A stack of four layers of electrons

Fermions with the Coulomb interaction fill parallel planes, each with density 1/(πr_s²) and a neutralizing background in that plane, with no tunnelling. In Hartree units, we bound the ground-state energy per particle, ε, for d = 1, 2 and 5.

Layer | Height z | Charge | r_s | Flavours | Principal masses
1 | 0 | −1 | 1.5 | 2 | 1, 4
2 | d | −1 | 3 | 1 | 1, 4
3 | 3d | −1 | 3 | 2 | 0.5
4 | 5d | −1 | 2 | 2 | 5, 20

Bounds on ε are rounded outwards (lower ones down, upper ones up). Gaps and the trial's gain come from the printed numbers.

A layer with ν flavours has kinetic energy at least t = 1/(ν m r_s²), and its Fermi sea has the exchange energy −8/(3π√ν r_s), with m the masses' geometric mean and exchange reduced by the ellipse. From above, each layer is independently a sea, a polarized sea or a crystal (a polarized determinant of Gaussians on a triangular lattice). Let x be its share of the particles.

Layer | Share x | t | Exchange | Best state | Kinetic | Potential
1 | 16/33 | 0.1111 | −0.388 | polarized | 0.2222 | −0.5493
2 | 4/33 | 0.0556 | −0.275 | sea | 0.0556 | −0.2747
3 | 4/33 | 0.1111 | −0.200 | sea | 0.1111 | −0.2001
4 | 9/33 | 0.0125 | −0.291 | crystal | 0.0626 | −0.4970
So Σxt = 0.0775 and ε ≤ −0.314.

From below (Onsager, Lieb–Narnhofer), smear each charge of layer i, and its background, over a ball of radius Rᵢ, and let zᵢⱼ be the layers' distances. By Newton's theorem that can only lower repulsion. The smeared energy is positive, once the self-energies 3x/(5R) are added. A sheet's potential is −2πn|z|, so unsmearing the backgrounds costs xᵢ⟨|zᵢⱼ + h − h′| − zᵢⱼ⟩/r_s,j² for each ordered pair of layers, h and h′ being heights in their balls. Within a layer that's 18xR/(35r_s²). For hollow shells 3/5 and 18/35 become 1/2 and 2/3.

d = 1 | 1 | 2 | 3 | 4
R | 1.51 | 1.66 | 2.23 | 2.02
R/r_s | 1.0 | 0.55 | 0.74 | 1.0
self-energy | 0.1927 | 0.0438 | 0.0326 | 0.0810
own background | 0.1673 | 0.0115 | 0.0154 | 0.0708
The overlap 1–2 (1.51 + 1.66 > 1) costs 0.0182, 3–4 (2.23 + 2.02 > 2) costs 0.0043 and 2–3 (1.66 + 2.23 > 2) costs 0.0012. The remaining overlap 1–3 costs less than 0.0001. So ε ≥ 0.0775 − 0.3501 − 0.2650 − 0.0238, which certifies −0.562.

d = 2 | 1 | 2 | 3 | 4
R | 1.58 | 2.23 | 3.1 | 2.15
R/r_s | 1.1 | 0.74 | 1.0 | 1.1
self-energy | 0.1841 | 0.0326 | 0.0235 | 0.0761
own background | 0.1751 | 0.0154 | 0.0215 | 0.0754
The overlap 1–2 (1.58 + 2.23 > 2) costs 0.0044 and 3–4 (3.1 + 2.15 > 4) costs 0.0001. The remaining overlap 2–3 costs less than 0.0001. So ε ≥ 0.0775 − 0.3163 − 0.2874 − 0.0046, which certifies −0.531.

d = 5 | 1 | 2 | 3 | 4
R | 1.62 | 3.24 | 3.24 | 2.16
R/r_s | 1.1 | 1.1 | 1.1 | 1.1
self-energy | 0.1796 | 0.0224 | 0.0224 | 0.0758
own background | 0.1795 | 0.0224 | 0.0224 | 0.0757
No two layers' balls overlap. So ε ≥ 0.0775 − 0.3002 − 0.3000, which certifies −0.523.

ε ≥ | d = 1 | d = 2 | d = 5
equal shells | −0.598 (R = 1.37) | −0.571 (R = 1.49) | −0.567 (R = 1.55)
unequal shells | −0.589 | −0.555 | −0.547
unequal balls | −0.562 | −0.531 | −0.523
best gap/0.392, the trial's gain over Σxt | 63% | 55% | 53%